Three lower bounds compared for a sum of exponentials

(a) A particle in three dimensions has H = −∇² + V with V = −12e^(−r) − 4e^(−2r) (ħ²/2m = 1). E₀ is its lowest energy. Bound E₀ by a solvable potential, by a factorization and by Temple's inequality.
(b) As in (a), with V = −60e^(−r) − 4e^(−2r).

Bounds are rounded outwards (lower ones down, upper ones up), and energy variances are rounded up. Gaps, percentages and ratios of misses come from the rounded numbers as printed.

(a) The ground state has no node, so work among s states. On u = rψ, with u(0) = 0, H acts as −u″ + Vu. Put z = 1 − e^(−r) ∈ (0, 1), so that z′ = 1 − z and V = −16 + 20z − 4z².

The Hulthén potential V₀ = −3/z has levels eₙ = −(3 + (n + 1)²)²/(2n + 2)² while (n + 1)² < 3, and a continuum from −3. Since
  z(V − V₀ + 6/5) = 3 − 74z/5 + 20z² − 4z³ = (z − 2/5)²(57/5 − 4z) + (27/5)(z − 7/15)² ≥ 0
min–max gives E₀ ≥ −4 − 6/5 = −26/5.

For real W(r), integrating ‖u′ + Wu‖² by parts gives H = A†A + U, with A = d/dr + W and U = V + W′ − W² (it is enough to treat u that vanish near r = 0). As A†A ≥ 0, E₀ ≥ inf U, and a number lies under U if the difference can be written with no negative term. With W = a/z + bz + kz², U = −(a² + a)/z² + a/z − 2ab + b − 16 + (−2ak − b + 2k + 20)z − (b² + 2k + 4)z² − 2bkz³ − k²z⁴, and inf U is largest near a = −0.887, b = 4.82 and k = −2.18. For W = −9/(10z) + 49z/10 − 9z²/4,
  W′ = 9/(10z²) − 9/(10z) + 49/10 − 47z/5 + 9z²/2 and W² = 81/(100z²) − 441/50 + 81z/20 + 2401z²/100 − 441z³/20 + 81z⁴/16
  U = 9/(100z²) − 9/(10z) − 57/25 + 131z/20 − 2351z²/100 + 441z³/20 − 81z⁴/16
  z²(U + 4) = 9/100 − 9z/10 + 43z²/25 + 131z³/20 − 2351z⁴/100 + 441z⁵/20 − 81z⁶/16 = (z − 2/3)²[(z − 1/5)²[z(531/40 − 81z/16) + 1061/400] + 2(z − 13/60)² + 239/510000] + (121/3060)(z − 5/33)² ≥ 0
so E₀ ≥ −4.

Let E₁ be the bottom of the rest of the spectrum in this sector. The Hulthén potential V₀ = −7/z has levels eₙ = −(7 + (n + 1)²)²/(2n + 2)² while (n + 1)² < 7, and a continuum from −7. Since
  z(V − V₀ − 6) = 7 − 22z + 20z² − 4z³ = (z − 2/3)²(35/3 − 4z) + 3(z − 7/9)² ≥ 0
min–max gives E₁ ≥ −121/16 + 6 = −25/16 > −5/3. If E₁ ≥ ρ, then (H − E₀)(H − ρ) ≥ 0, so a state of mean energy η < ρ and variance σ² gives Temple's bounds η − σ²/(ρ − η) ≤ E₀ ≤ η.

For u = (1 + 2z)φ with φ = z e^(−3r/2), (H + 4)u = (23/4 − 57z/2 + 36z² − 8z³)φ. Averaging over the normalized φ², ⟨zⁿ⁺¹⟩/⟨zⁿ⟩ = (n + 3)/(n + 6), so ⟨z⟩ = 1/2, ⟨z²⟩ = 2/7, ⟨z³⟩ = 5/28, ⟨z⁴⟩ = 5/42, ⟨z⁵⟩ = 1/12 and ⟨z⁶⟩ = 2/33. Then
  ‖u‖² = ⟨1 + 4z + 4z²⟩ = 1 + 2 + 8/7 = 29/7
  (u, (H + 4)u) = ⟨23/4 − 17z − 21z² + 64z³ − 16z⁴⟩ = 23/4 − 17/2 − 6 + 80/7 − 40/21 = 65/84
  ‖(H + 4)u‖² = ⟨529/16 − 1311z/4 + 4905z²/4 − 2144z³ + 1752z⁴ − 576z⁵ + 64z⁶⟩ = 529/16 − 1311/8 + 4905/14 − 2680/7 + 1460/7 − 48 + 128/33 = 4205/3696
so η = −4 + (65/84)/(29/7) = −1327/348 and σ² = (4205/3696)/(29/7) − (65/348)² < 0.24. Thus E₀ ≥ −1327/348 − 0.24/(−5/3 + 1327/348) > −3.926.

So −3.926 ≤ E₀ ≤ −3.813, a gap of 2.9% of the binding energy. Numerically (uncertified) E₀ ≈ −3.8446. On the same scale the lower bounds −5.200, −4.000 and −3.926 miss it by 35%, 4.0% and 2.1%, and the upper by 0.82%. Here Temple's inequality comes 0.1554/0.0814 ≈ 1.9 times closer than the factorization.

(b) Put z = 1 − e^(−r) ∈ (0, 1), so that z′ = 1 − z and V = −64 + 68z − 4z².

The Hulthén potential V₀ = −5/z has levels eₙ = −(5 + (n + 1)²)²/(2n + 2)² while (n + 1)² < 5, and a continuum from −5. Since
  z(V − V₀ + 55/2) = 5 − 73z/2 + 68z² − 4z³ = (z − 1/4)²(95/4 − 4z) + (169/4)(z − 15/52)² ≥ 0
min–max gives E₀ ≥ −9 − 55/2 = −73/2.

With W = a/z + bz + kz², U = −(a² + a)/z² + a/z − 2ab + b − 64 + (−2ak − b + 2k + 68)z − (b² + 2k + 4)z² − 2bkz³ − k²z⁴, and inf U is largest near a = −0.917, b = 11.4 and k = −6.53. For W = −9/(10z) + 113z/10 − 32z²/5,
  W′ = 9/(10z²) − 9/(10z) + 113/10 − 241z/10 + 64z²/5 and W² = 81/(100z²) − 1017/50 + 288z/25 + 12769z²/100 − 3616z³/25 + 1024z⁴/25
  U = 9/(100z²) − 9/(10z) − 809/25 + 1619z/50 − 11889z²/100 + 3616z³/25 − 1024z⁴/25
  z²(U + 32) = 9/100 − 9z/10 − 9z²/25 + 1619z³/50 − 11889z⁴/100 + 3616z⁵/25 − 1024z⁶/25 = (z − 1/6)²[(z − 5/12)²[z(7264/75 − 1024z/25) + 5159/900] + 8(z − 1/2)² + 6629/129600 + 37z/5400] + 251/46656 + z/324 ≥ 0
so E₀ ≥ −32.

The Hulthén potential V₀ = −13/z has levels eₙ = −(13 + (n + 1)²)²/(2n + 2)² while (n + 1)² < 13, and a continuum from −13. Since
  z(V − V₀ + 27/5) = 13 − 293z/5 + 68z² − 4z³ = (z − 1/2)²(64/5 − 4z) + (256/5)(z − 7/16)² ≥ 0
min–max gives E₁ ≥ −289/16 − 27/5 = −1877/80 > −47/2.

For u = φ = z e^(−2r), (H + 73)u = (5/z + 68z − 4z²)φ. Averaging over the normalized φ², ⟨zⁿ⁺¹⟩/⟨zⁿ⟩ = (n + 3)/(n + 7), so ⟨1/z²⟩ = 15, ⟨1/z⟩ = 3, ⟨z⟩ = 3/7, ⟨z²⟩ = 3/14, ⟨z³⟩ = 5/42 and ⟨z⁴⟩ = 1/14. Then
  (u, (H + 73)u) = ⟨5/z + 68z − 4z²⟩ = 15 + 204/7 − 6/7 = 303/7
  ‖(H + 73)u‖² = ⟨25/z² + 680 − 40z + 4624z² − 544z³ + 16z⁴⟩ = 375 + 680 − 120/7 + 6936/7 − 1360/21 + 8/7 = 41267/21
so η = −73 + 303/7 = −208/7 and σ² = 41267/21 − (303/7)² = 13442/147. Thus E₀ ≥ −208/7 − (13442/147)/(−47/2 + 208/7) = −11596/261 > −44.43.

So −32.00 ≤ E₀ ≤ −29.71, a gap of 7.3% of the binding energy. Numerically (uncertified) E₀ ≈ −31.464. On the same scale the lower bounds −36.50, −32.00 and −44.43 miss it by 16%, 1.7% and 41%, and the upper by 5.6%. Here the factorization comes 5.036/0.536 ≈ 9.4 times closer than the solvable potential.